Two proposed lower bounds for three attracting masses, 7, 7 and 9

In the 3D continuum (ħ = 1), three particles with masses 7, 7 and 9 have
H = p₁²/14 + p₂²/14 + p₃²/18 − 2/r₁₂ − 2/r₁₃ − 5/r₂₃.
E is the bottom of the spectrum at zero total momentum, with no exchange symmetry imposed.
Test these claims.
(a) E is concave in the inverse masses and couplings, so they may be replaced by their means, 25/189 and 3. Hall and Post's bound then gives E ≥ −(9/8)·3²/(25/189).
(b) The local energy of exp(−7r₁₂ − 63r₁₃/8 − 315r₂₃/16) is −2051/32 − (63/8)·cos θ₁ − (315/16)·cos θ₂ − (2205/128)·cos θ₃, with θᵢ the angle at i. A triangle's cosines sum to at most 3/2, at 60°, so E ≥ −2051/32 − (63/8 + 315/16 + 2205/128)/2.

Final and intermediate bounds are rounded outwards (lower ones down, upper ones up) unless marked otherwise, with their coefficients rounded in the safe direction. The gap comes from the printed bounds.

1. A trial state. Any state's mean energy bounds E from above. Put r₁₂ = x + y, r₁₃ = x + z, r₂₃ = y + z, with volume r₁₂r₁₃r₂₃ dx dy dz. For the weight exp(−αx − βy − γz), let Π = αβγ. In units of 1/Π³, the overlap (the integral of 1) is 2(α + β + γ)(αβ + αγ + βγ) − 4Π, and the integral of 1/r₁₂ is 2α²β² + (α + β + γ)Π. By parts, ψ = e^(−F) has ⟨p²⟩ = ⟨∇²F⟩/2. Take ψ = exp(−3r₁₂/2 − 3r₁₃/2 − 7r₂₃/2).
ψ² has (α, β, γ) = (6, 10, 10), Π = 600 and overlap 2·26·220 − 4·600 = 9040. 1/r₁₂ gives 2·60² + 15600 = 22800, 1/r₁₃ gives 2·60² + 15600 = 22800 and 1/r₂₃ gives 2·100² + 15600 = 35600.
Then p₁² gives (3/2)·22800 + (3/2)·22800 = 68400, p₂² gives (3/2)·22800 + (7/2)·35600 = 158800 and p₃² gives (3/2)·22800 + (7/2)·35600 = 158800. The kinetic energy is (1/14)·68400 + (1/14)·158800 + (1/18)·158800 = 1578200/63 and the net attraction is 2·22800 + 2·22800 + 5·35600 = 269200.
Multiplying the exponents by λ gives ⟨H⟩ ≤ 2.7712λ² − 29.778λ. At λ ≈ 5.373, E ≤ −29.778²/(4·2.7712) ≤ −79.99.

2. A bound that holds. Each of these momenta is conjugate to its pair's separation, and is squared using p₁ + p₂ + p₃ = 0:
k₁₂ = 3p₁/4 − p₂/4, k₁₂² = 3p₁²/4 + p₂²/4 − 3p₃²/16
k₁₃ = 0.8p₁ − p₃/5, k₁₃² = 0.8p₁² − 0.16p₂² + p₃²/5
k₂₃ = 0.54p₂ − 0.46p₃, k₂₃² = −0.2484p₁² + 0.54p₂² + 0.46p₃²
The kinetic energy is at least 0.0666k₁₂² + 0.0641k₁₃² + 0.12k₂₃², term by term:
p₁²: (3/4)·0.0666 + 0.8·0.0641 − 0.2484·0.12 ≤ 1/14
p₂²: (1/4)·0.0666 − 0.16·0.0641 + 0.54·0.12 ≤ 1/14
p₃²: −(3/16)·0.0666 + 0.2·0.0641 + 0.46·0.12 ≤ 1/18
As ak² − g/r ≥ −g²/(4a), E ≥ −(4/0.0666 + 4/0.0641 + 25/0.12)/4 ≥ −82.70.

3. The claims.
(a) comes to −76.55 (rounded down), and is false: the trial state lies at least 3.44 below it. Concavity runs the other way: the symmetric system is the mean of the six relabellings of this one, so its energy is at least E.
(b) comes to −86.48 (rounded up). That's true, as E ≥ −82.70, but the argument fails. With unequal weights the equilateral triangle isn't the worst: the cosine terms reach 315/16 + 2205/128 − 63/8 ≈ 29.04, not 22.39.

Result: −82.70 ≤ E ≤ −79.99. The gap is 3.4% of the trial state's total binding, 79.99.